Rydberg blockade on a 26-site patch of the square lattice, at detuning Δ = 1.5

26 atoms sit on a square grid of spacing 1 (dots are empty):
  .  .  1  2  3
  .  .  .  4  5
  6  7  8  9 10
 11 12 13 14 15
 16 17 18 19 20
 21 22 23  .  .
 24 25 26  .  .
A radius of 2.1 blockades 98 pairs. No such pair may be doubly excited. In units of half the Rabi frequency, H = −Σ σˣᵢ − Δk on the allowed configurations, where k counts excited atoms and Δ = 1.5. Bound the lowest energy E₀.

Bounds, including those on Hψ/ψ, ⟨k⟩ and the cliques' levels, are rounded outwards (lower ones down, upper ones up). Widths come from the printed bounds.

Keeping the blockade only inside the cliques {1,2,3,4}, {5,9,10,15}, {6,11,16}, {7,8,12,13}, {14,18,19,20}, {17,21,22,23,25}, {24,26} enlarges the space, which can only lower the energy. Each clique is then a superatom whose drive grows as √size, with lowest level −(1.5 + √(2.25 + 4×5))/2 > −3.109, −(1.5 + √(2.25 + 4×4))/2 > −2.887, −(1.5 + √(2.25 + 4×3))/2 > −2.638 and −(1.5 + √(2.25 + 4×2))/2 > −2.351, so E₀ ≥ −3.109 − 4×2.887 − 2.638 − 2.351 = −19.646.

Off-diagonal elements are ≤ 0, so E₀ ≥ min Hψ/ψ for any ψ > 0 (Barta). The N(k) configurations with k excitations leave at most F(k) atoms free to be excited. Take ψ = 0.76ᵏ. Then Hψ/ψ (last column) is lowest for an excited set that leaves the most free:
k | N | such a set | its free atoms | F | −k/0.76 − 1.5k − 0.76F ≥
0 | 1 | {} | {1…26} | 26 | −19.76
1 | 26 | {1} | {5,6,7,9…26} | 21 | −18.78
2 | 227 | {1,5} | {6,7,11,12,13,14,16…26} | 17 | −18.56
3 | 821 | {1,5,20} | {6,7,11,12,13,16,17,21…26} | 13 | −18.33
4 | 1234 | {1,5,6,20} | {13,17,21…26} | 8 | −17.35
5 | 636 | {1,5,6,13,20} | {21,22,24,25,26} | 5 | −17.88
6 | 72 | {1,5,6,13,20,21} | {26} | 1 | −17.66
7 | 1 | {1,5,6,13,20,21,26} | {} | 0 | −19.72
So this ψ gives E₀ ≥ −19.76. From above, ψ = 0.7ᵏ weights the rows by N×0.49ᵏ ≈ 1, 12.7, 54.5, 96.6, 71.1, 18.0, 0.997, 0.00678. The unrounded weights give ⟨k⟩ ≥ 3.106, so E₀ ≤ −(1.5 + 2/0.7)⟨k⟩ ≤ −13.53.

Now let ψ be any function of k. Barta gives E₀ ≥ −17.84 if every ratio r(k) = ψ(k+1)/ψ(k) has F(k)r(k) ≤ 17.84 − 1.5k − k/r(k−1). Rounding each down:
  r(0) = 17.84/26 → 0.6861
  r(1) = (17.84 − 1.5 − 1/0.6861)/21 → 0.7086
  r(2) = (17.84 − 3 − 2/0.7086)/17 → 0.7069
  r(3) = (17.84 − 4.5 − 3/0.7069)/13 → 0.6997
  r(4) = (17.84 − 6 − 4/0.6997)/8 → 0.7654
  r(5) = (17.84 − 7.5 − 5/0.7654)/5 → 0.7614
  r(6) = (17.84 − 9 − 6/0.7614)/1 → 0.9597
and finally 17.84 − 10.5 − 7/0.9597 ≈ 0.046 ≥ 0. This is a tridiagonal eigenproblem with squared off-diagonals (k+1)F(k) = 26, 42, 51, 52, 40, 30, 7. Rayleigh's upper bound replaces F(k) by its mean (k+1)N(k+1)/N(k), giving 26, 2²×227/26 ≈ 34.9, 3²×821/227 ≈ 32.6, 4²×1234/821 ≈ 24.0, 5²×636/1234 ≈ 12.9, 6²×72/636 ≈ 4.08, 7²×1/72 ≈ 0.681.

Barta's and Rayleigh's bounds, each optimized separately, with parameters counted after symmetry and widths relative to the 3.9936 that driving provably gains below −10.5:
  ψ(k), from the two tridiagonal eigenvalues (7 parameters): [−17.8390, −13.6444], 105%
  a factor per excited atom (26 parameters, 0.3 s): [−17.8102, −14.3626], 86%
  × a function of k (32 parameters, 0.2 s): [−16.5589, −14.3930], 54%
  × a factor per free atom (58 parameters, 1 s): [−15.0362, −14.4693], 14%
  eigenvector (all 3018 configurations): [−14.4937, −14.4936]

Elsewhere ψ(k) gives [−5.26, −4.75] at Δ = −4, [−12.39, −9.71] at Δ = 0, [−20.06, −15.44] at Δ = 2 and [−140.36, −140.03] at Δ = 20. For large Δ the ends approach −7Δ − 7/Δ and −7Δ − 0.681/Δ.